The second [3,1]F° level of four electrons on a many-valley donor of charge 10, by projecting the repulsion

In an isotropic effective-mass model, four electrons with spin and valley labels are bound to a fixed charge Z = 10. In the continuum and in effective hartree, H = Σᵢ(pᵢ²/2 − 10/rᵢ) + Σᵢ<ⱼ 1/rᵢⱼ. The sector [3,1]F° has an orbital function of Young symmetry [3,1] (three electrons can share an orbital, but not four), L = 3 and odd parity, with multiplets at E₁ ≤ E₂ ≤ …. Enclose E₂.

Bounds and ranges are rounded outwards (lower ends down, upper ends up), with the blocks' levels rounded down. The shares kept and each step's gap come from the printed numbers.

Without repulsion the orbitals lie at −50/n², and [3,1]F° begins with 1s³4f at −153.125; 1s³5f at −152; 1s³6f at −151.389. So E₂ ≥ −152. As Z → ∞ the second level becomes 1s³5f. The hydrogenic Slater integrals of 1s³5f, in units of Z, are F⁰ = 5/8 for 1s²; F⁰ = 0.04000, G³ = 1.160×10⁻⁵ for 1s5f.

For a projector P on pair functions, Cauchy–Schwarz gives 1/r₁₂ ≥ P(P r₁₂ P)⁻¹P (Bazley). With a single function this replaces ⟨1/r₁₂⟩ by 1/⟨r₁₂⟩. At Z = 10 the six pairs of 1s³5f [3,1]F° are:
pair | number | ⟨1/r₁₂⟩ | ⟨r₁₂⟩ | share kept
1s² [2]S | 3 | F⁰ = 6.250 | 0.2188 | 73%
1s5f [1,1]F° | 2 | F⁰ − G³/7 = 0.4000 | 3.154 | 79%
1s5f [2]F° | 1 | F⁰ + G³/7 = 0.4000 | 3.154 | 79%
Summed over pairs, that keeps 14.7 of a repulsion of 20.0.

Let P cover all pairs from 1s, 4f–5f, so that an electron outside this set feels no repulsion. Lower all omitted orbitals of each l to the first of them, written for instance ≥6f (Fox). This comparison Hamiltonian splits into blocks. The inner block, with all four in the set, has 32 states, starting at −137.824 and −137.126. The others have infinitely degenerate levels. Here are the lowest few, one for each symmetry of the core, which is named by its largest component:
1s³ [3]S + ≥6f: −136.286 − 50/36 ≥ −137.675
1s² [2]S + ≥2p, ≥3d: −95.429 − 50/4 − 50/9 ≥ −113.485
The first undercuts −137.126, so E₂ ≥ −137.675.

Next we add hydrogenic shells or compact orbitals r^(l+j) exp(−20r), j = 0, 1, …, whose one-electron levels are also replaced by lower bounds. Compact (1,1) means one s and one p in all. At each step E₂ lies above the lesser of the two block columns, and below full CI in the same orbitals, all verified in interval arithmetic. Gaps are relative to 18.976, the best CI energy's rise above −152, and times leave out the integrals and the other moves.
step | added | states | inner block's second level | lowest other block | CI | gap | seconds | other moves tried, and their gaps
1 | 1s, 4f–5f | 32 | −137.126 | [3]S + ≥6f at −137.675 | −131.773 | 31% | 0.1 | –
2 | compact (1,1) | 132 | −134.407 | [3]S + ≥6f at −134.956 | −132.078 | 15% | 0.06 | 6f–7f: 27%
3 | compact (2,2,1) | 978 | −133.558 | [3]S + ≥6f at −134.107 | −132.421 | 8.9% | 0.8 | 6f–7f: 11%
4 | 6f–7f | 3560 | −133.702 | [3]S + ≥8f at −133.500 | −132.875 | 4.4% | 2.4 | compact (3,3,2,1): 6.9%
5 | compact (3,3,2,1) | 14252 | −133.445 | [3]S + ≥8f at −133.242 | −132.990 | 2.4% | 7.1 | 8f: 4.4%
6 | compact (5,4,3,2) | 42678 | −133.341 | [3]S + ≥8f at −133.139 | −133.024 | 1.7% | 17 | 8f: 2.4%
Step 4 moves the limiting block's ≥6f to ≥8f, worth 50(1/36 − 1/64) = 0.608, and the bound, now set by the inner block, gains 0.405. Thus −133.341 ≤ E₂ ≤ −133.024, from step 6.

These diagnostics are uncertified, and use unrounded values. The last CI state's repulsion of 18.0 comes mainly from the pair symmetries below. The fourth column is the share that the projection misses in each step's own CI state. The last is how far the second inner level, whichever state that then is, falls if this symmetry's repulsion is dropped.
symmetry | pairs | repulsion | missed at steps 1–6 | fall
[2]S | 3.00 | 17.2 | 27%, 6.6%, 3.1%, 3.1%, 2.2%, 1.8% | 17.6
[1,1]F° | 2.00 | 0.551 | 18%, 18%, 18%, 0.70%, 0.70%, 0.67% | 0.653
[2]F° | 1.00 | 0.276 | 18%, 18%, 18%, 0.70%, 0.70%, 0.67% | 0.307
In all 0.31 is missed, 98% of it in [2]S pairs, against a last gap of 0.317. Traces aside, the CI state (in brackets, the inner block's) has 2.999 (2.999) s and 1.000 (1.000) f electrons, and in unscreened orbitals it includes 51% (47%) 1s³6f, 36% (41%) 1s³5f and 11% (11%) 1s³4f.

The [3,1]F° continuum starts at the lowest [3]S level of three electrons, which a separate calculation puts in [−132.06, −132.05]. So E₂ is bound by 0.96 to 1.30. Step 6's other eigenvalues put E₁ in [−133.895, −133.576]. With the inner block's next level in place of its second, the best step gives only E₃ ≥ −133.139, which proves no gap above E₂.

Beyond first order, Δ = E₂ + (38/25)Z² − 1.99500Z lies in [−1.291, −0.974]. Projection and CI at other charges give:
Z = 6 (1s, 4f–7f + 14 compact): E₂ in [−43.989, −43.724], Δ in [−1.239, −0.974]
Z = 18 (1s, 4f–7f + 14 compact): E₂ in [−458.206, −457.522], Δ in [−1.636, −0.952]